A polyomino of 13 squares in the magnetic field B = 1.5

■ ■ ■ ·
■ ■ ■ ·
■ ■ ■ ■
■ ■ ■ ·

These unit squares have the origin at the picture's lower left corner. Bound the lowest eigenvalue λ₁ of the continuum (−i∇ − A)², with curl A = B and hard walls.

Bounds, including that on |A|, are rounded outwards (lower ones down, upper ones up). Percentages come from the printed bounds.

The flux is 1.5×13/2π = 3.10 quanta. Take A = B(−0.5y + 1, 0.5x − 0.8).

hull corner | A/B | squared
(0, 4) | (−1, −0.8) | 1.64
(0, 0) | (1, −0.8) | 1.64
(3, 0) | (1, 0.7) | 1.49
(4, 1) | (0.5, 1.2) | 1.69
(4, 2) | (0, 1.2) | 1.44
(3, 4) | (−1, 0.7) | 1.49

So |A| ≤ 1.3B, and by the triangle inequality no √λₙ moves faster than 1.3 per unit of B. If the bound so carried for level n exceeds Ritz value n − 1, Lehmann–Goerisch restores tight lower bounds below n. Each step thus spends at least one level. At B = 0, where Lehmann–Goerisch starts the chain from Liu's bound on a higher level, 1.6602 ≤ λ₁ ≤ 1.6603. Each row carries one bound to the next field, checks it against the Ritz value below it, and encloses λ₁ there.

at the old B | new B | carried bound | Ritz | λ₁
λ₂₀ ≥ 24.96 | 0.11 | (√24.96 − 0.143)² ≥ 23.55 | λ₁₉ ≤ 23.32 | 1.662 to 1.663
λ₁₈ ≥ 22.80 | 0.3 | (√22.80 − 0.247)² ≥ 20.50 | λ₁₇ ≤ 20.35 | 1.677 to 1.678
λ₁₆ ≥ 19.96 | 0.4 | (√19.96 − 0.13)² ≥ 18.81 | λ₁₅ ≤ 18.69 | 1.690 to 1.691
λ₁₄ ≥ 18.36 | 0.51 | (√18.36 − 0.143)² ≥ 17.15 | λ₁₃ ≤ 17.04 | 1.709 to 1.710
λ₁₃ ≥ 16.99 | 0.62 | (√16.99 − 0.143)² ≥ 15.83 | λ₁₂ ≤ 15.77 | 1.732 to 1.733
λ₁₂ ≥ 15.71 | 0.73 | (√15.71 − 0.143)² ≥ 14.59 | λ₁₁ ≤ 14.47 | 1.760 to 1.761
λ₁₁ ≥ 14.40 | 0.86 | (√14.40 − 0.169)² ≥ 13.14 | λ₁₀ ≤ 13.06 | 1.798 to 1.799
λ₁₀ ≥ 13.02 | 0.97 | (√13.02 − 0.143)² ≥ 12.00 | λ₉ ≤ 11.96 | 1.835 to 1.836
λ₉ ≥ 11.89 | 1.01 | (√11.89 − 0.052)² ≥ 11.53 | λ₈ ≤ 11.46 | 1.850 to 1.851
λ₈ ≥ 11.43 | 1.11 | (√11.43 − 0.13)² ≥ 10.56 | λ₇ ≤ 10.40 | 1.889 to 1.890
λ₇ ≥ 10.34 | 1.36 | (√10.34 − 0.325)² ≥ 8.355 | λ₆ ≤ 8.293 | 2.000 to 2.001
λ₆ ≥ 8.281 | 1.45 | (√8.281 − 0.117)² ≥ 7.621 | λ₅ ≤ 7.577 | 2.045 to 2.046
λ₅ ≥ 7.519 | 1.5 | (√7.519 − 0.065)² ≥ 7.166 | λ₄ ≤ 6.220 | 2.07114 to 2.07121

After 13 steps with 1191 quintic functions (4.0 s), 2.07114 ≤ λ₁ ≤ 2.07121, a width of 0.017% of the magnetic shift, which is about 2.07121 − 1.6602 = 0.41101. Also 3.212 ≤ λ₂ ≤ 3.214 and 4.963 ≤ λ₃ ≤ 4.965. The Landau bound λ₁ ≥ B reaches 72% of λ₁, and the diamagnetic bound, which is the field-free 1.6602, reaches 80%. Uncertified, the field-free state has the position covariance C ≈ [0.315, −0.014; −0.014, 0.516], so its shift B² det C/tr C ≈ 0.440 in the best linear gauge is 1.07 times the true one.